The first gap of a non-separable three-dimensional optical lattice, without searching the zone

An atom in the infinite continuum has H = −(∂x² + ∂y² + 0.75∂z²) + V, of period 2π in each coordinate, with

V = −0.6 C₁ − 0.8 C₂ − 0.8 C₃ − 0.3 C₄ − 0.2 C₅ + 0.2 C₆ − 0.1 C₇
C₁ = cos x
C₂ = cos y
C₃ = cos z
C₄ = cos 2x
C₅ = cos x cos z
C₆ = cos y cos z
C₇ = cos x cos y cos z

All quantities are dimensionless, and Eₙ(k) is the nth Bloch level. Bound Δ = min E₂(k) − max E₁(k).

Bounds are rounded outwards (lower ones down, upper ones up). Percentages and bounds on Δ come from the printed numbers.

First compare with separable potentials. For factors in [−1, 1], a product falls short of 1 by at most the sum of their shortfalls, and is at most the mean of their squares. Both bounds are exact at the origin:

−1 + cos x + cos z ≤ C₅ ≤ 1/2 + (1/4) cos 2x + (1/4) cos 2z
−1 + cos y + cos z ≤ C₆ ≤ 1/2 + (1/4) cos 2y + (1/4) cos 2z
−2 + cos x + cos y + cos z ≤ C₇ ≤ 1/2 + (1/6) cos 2x + (1/6) cos 2y + (1/6) cos 2z
V ≥ V₋ = −0.35 − 0.6 cos x − (11/30) cos 2x − 0.6 cos y − (1/60) cos 2y − 0.6 cos z − (1/15) cos 2z
V ≤ V₊ = 0.5 − 0.9 cos x − 0.3 cos 2x − 0.9 cos y + 0.05 cos 2y − 1.1 cos z + 0.05 cos 2z

Their bands are sums of one-dimensional bands, whose edges are periodic or antiperiodic levels. Leaving out the constants:

axis | V₋: band 1 starts above | V₋: band 2 starts above | V₊: band 1 ends below
x | −0.212 | 0.534 | −0.348
y | −0.160 | 0.500 | −0.272
z | −0.207 | 0.428 | −0.491

So E₁ ≤ 0.5 − 0.348 − 0.272 − 0.491 = −0.611 and, exciting along z, E₂ ≥ −0.35 − 0.212 − 0.16 + 0.428 = −0.294. That proves Δ ≥ 0.317.

Next put walls at x, y, z = ±π. Every Bloch state is allowed by free (Neumann) walls, and every state within hard (Dirichlet) walls obeys any Bloch condition. So at all k, E₂ is at least the second free level N₂, and E₁ at most the first hard level D₁. The box's states separate by parity. Term by term V ≥ −(0.6×1 + 0.8×1 + 0.8×1 + 0.3×1 + 0.2×1 + 0.2×1 + 0.1×1) = −3, and subdividing the cell proves V ≥ v = −2.61.

The factor cosⁿ(x/2) vanishes on the walls, and has ⟨−∂x²⟩ = n²/(8n − 4) and ⟨cos hx⟩ = n!²/[(n − h)!(n + h)!]. The product with n = 2, 2 and 2 has kinetic energy 1/3 + 1/3 + 1/4, and ⟨C₁⟩ = 2/3, ⟨C₂⟩ = 2/3, ⟨C₃⟩ = 2/3, ⟨C₄⟩ = 1/6, ⟨C₅⟩ = 4/9, ⟨C₆⟩ = 4/9 and ⟨C₇⟩ = 8/27. So D₁ ≤ −0.629, which with the bound from V₋ gives Δ ≥ 0.335.

N₂ is the least of the second all-even free level and the other parities' lowest ones.

In large bases of sines and cosines, Ritz's method and a Schur complement, with V ≥ −2.61 on the omitted functions, give:

walls | first function | its energy | lowest level | second level
free | 1 | 0 | [−0.802, −0.801] | [0.485, 0.486]
free | sin(z/2) | 0.5875 | [−0.008, −0.007] | –
free | sin(y/2) | 0.65 | [−0.05846, −0.05845] | –
free | sin(x/2) | 0.55 | [0.070, 0.071] | –
free | sin(y/2) sin(z/2) | 1.2875 | [0.820, 0.821] | –
free | sin(x/2) sin(z/2) | 1.0875 | [0.676, 0.677] | –
free | sin(x/2) sin(y/2) | 1.2 | [0.776, 0.777] | –
free | sin(x/2) sin(y/2) sin(z/2) | 1.8 | [1.532, 1.533] | –
hard | cos(x/2) cos(y/2) cos(z/2) | −0.425 | [−0.68779, −0.68778] | –

So N₂ ≥ −0.05846, from the sin(y/2) level, D₁ ≤ −0.68778, and Δ ≥ 0.62932. Conversely, E₂ ≤ −0.05845 at k = (0, 1/2, 0) and E₁ ≥ −0.68779 at (1/2, 1/2, 1/2), so Δ ≤ 0.62934. Reflected in the walls, a box's states are Bloch states, and here the walls lose nothing within the precision. Smaller bases, with at least one function for each level, fall short of that upper bound on Δ as follows.

kinetic energy up to | free functions | N₂ ≥ | D₁ ≤ | Δ ≥ | relative shortfall | time
1 | 13 | −1.69 | −0.42 | −1.27 | 302% | 34 ms
2.5 | 36 | −0.44 | −0.51 | 0.07 | 89% | 81 ms
5 | 88 | −0.061 | −0.677 | 0.616 | 2.1% | 33 ms
10 | 213 | −0.05848 | −0.68757 | 0.62909 | 0.040% | 50 ms
20 | 548 | −0.05846 | −0.68777 | 0.62931 | 0.0048% | 84 ms

Moving one pair of walls to 0 and 2π gives N₂ ≥ −0.761 and D₁ ≤ 0.169 for x; N₂ ≥ −0.747 and D₁ ≤ 0 for y; N₂ ≥ −0.783 and D₁ ≤ 0.102 for z. Each of these fails to separate the bands.